Do 5dπ and 5gφ cross in BLi⁷⁺?

An electron in ℝ³ has H = −½Δ − 5/r_A − 3/r_B in atomic units, with A and B fixed R apart. In ξ = (r_A+r_B)/R and η = (r_B−r_A)/R, the level 5dπ has axial angular momentum m = 1, 2 nodes in ξ and one node in η, and 5gφ has m = 3, no node in ξ and one node in η (the names are those of the united atom). Are their energies E(R) ever equal?

Bounds are rounded outwards (lower ones down, upper ones up). The column "apart by at least" and the percentage come from the printed bounds.

5dπ starts from charge 8's 5d as −32/25 − 0.07314R². 4pπ and 5dπ never cross, so at large R they end at −25/32 (n = 4 on A) and −1/2 (n = 5 on A), 5dπ with parabolic numbers n₁ = 2, n₂ = 1. There it is about −1/2 − 3/R + 9/(2R²).
5gφ starts from charge 8's 5g as −32/25 + 0.007758R². 4fφ and 5gφ never cross, so at large R they end at −25/32 (n = 4 on A) and −1/2 (n = 5 on A), 5gφ with parabolic numbers n₁ = 0, n₂ = 1. There it is about −1/2 − 3/R − 9/(2R²).
These series put 5dπ lower at small R and 5gφ lower at large R.

With E = −2p²/R², 2r_Ar_B(H−E) is the sum of X = −∂(ξ²−1)∂ + m²/(ξ²−1) + p²(ξ²−1) − 8Rξ on ξ > 1 and Y = −∂(1−η²)∂ + m²/(1−η²) + p²(1−η²) − 2Rη on |η| < 1. 5dπ pairs X's third eigenvalue α with Y's second β, and 5gφ the lowest with the second. As α + β grows with p and vanishes at the level, a level is above a trial energy exactly when its α + β > 0 there. On Laguerre and Legendre series, X and Y are diagonal plus a sum of squares. Dropping the squares beyond a cut gives exact floors under α and β, and zeroing the coefficients beyond it gives ceilings.
At R = 1 and p = 0.8, 5dπ has α ≤ −6.52 and β ≤ 6.42, so α + β ≤ −0.1; 5gφ has α ≥ −20.31 and β ≥ 20.45, so α + β ≥ 0.14. So 5dπ < −2(0.8/1)² < 5gφ.
At R = 1.7 and p = 1.34, 5dπ has α ≥ −7.11 and β ≥ 7.20, so α + β ≥ 0.09; 5gφ has α ≤ −21.5 and β ≤ 21.3, so α + β ≤ −0.2. So 5gφ < −2(1.34/1.7)² < 5dπ.
Hence they cross between 1 and 1.7. At 1.7, cuts at N Laguerre and L Legendre terms give:
N | L | 5gφ | 5dπ | apart by at least | time
4 | 3 | [−1.330, −1.254] | [−1.299, −1.229] | overlap | 7 ms
5 | 5 | [−1.2553, −1.2552] | [−1.2367, −1.2364] | 0.0185 | 6 ms

Bisecting [1, 1.7], with cuts that enclose each level to 1/30 of their difference before rounding:
R | 5dπ | 5gφ | lower | N, L (each the larger of the two levels')
1.4 | [−1.26336, −1.26335] | [−1.26353, −1.26352] | 5gφ | 6, 6
1.2 | [−1.2783, −1.2781] | [−1.2684, −1.2680] | 5dπ | 6, 5
1.3 | [−1.2713, −1.2711] | [−1.2660, −1.2658] | 5dπ | 5, 5
1.35 | [−1.2675, −1.2673] | [−1.2648, −1.2647] | 5dπ | 6, 5
1.38 | [−1.26498, −1.26497] | [−1.26403, −1.26401] | 5dπ | 6, 6
1.39 | [−1.26418, −1.26416] | [−1.26379, −1.26376] | 5dπ | 6, 6
1.395 | [−1.26377, −1.26376] | [−1.26365, −1.26364] | 5dπ | 7, 6
1.398 | [−1.263520, −1.263517] | [−1.263574, −1.263573] | 5gφ | 7, 6
A crossing lies in [1.395, 1.398], a range of 0.22%. The product RE falls as R grows, by the virial theorem, so the energy there is between 1.398×(−1.2636)/1.395 ≥ −1.2664 and 1.395×(−1.2637)/1.398 ≤ −1.2609, using long cuts for 5dπ's floor at 1.398 and its ceiling at 1.395.

There, uncertified, 5dπ has kinetic energy 1.150, ⟨ξ⟩ = 3.10 and ⟨η⟩ = −0.07 in its eigenfunctions of X and Y, and 5gφ has 1.229, 4.25 and 0.01, so the slopes differ by 0.079/1.40 ≈ 0.056.

Since RE falls, on a stretch [x, y] the difference 5dπ − 5gφ is at least (y × 5dπ's floor at y − x × 5gφ's ceiling at x)/y:
on [3.55, 4], (3.55×1.17 − 4×1.02)/4 ≥ 0.0183;
on [3.21, 3.55], (3.21×1.19 − 3.55×1.06)/3.55 ≥ 0.0160;
on [2.95, 3.21], (2.95×1.2 − 3.21×1.09)/3.21 ≥ 0.0128;
on [2.75, 2.95], (2.75×1.213 − 2.95×1.111)/2.95 ≥ 0.0197;
on [2.59, 2.75], (2.59×1.22 − 2.75×1.131)/2.75 ≥ 0.0180;
on [2.45, 2.59], (2.45×1.227 − 2.59×1.147)/2.59 ≥ 0.0136;
on [2.34, 2.45], (2.34×1.231 − 2.45×1.161)/2.45 ≥ 0.0147;
on [1.7, 1.722], (1.7×1.255 − 1.722×1.235)/1.722 ≥ 0.00396.
With 12 more such stretches, not shown, that excludes a crossing from 1.7 to 4.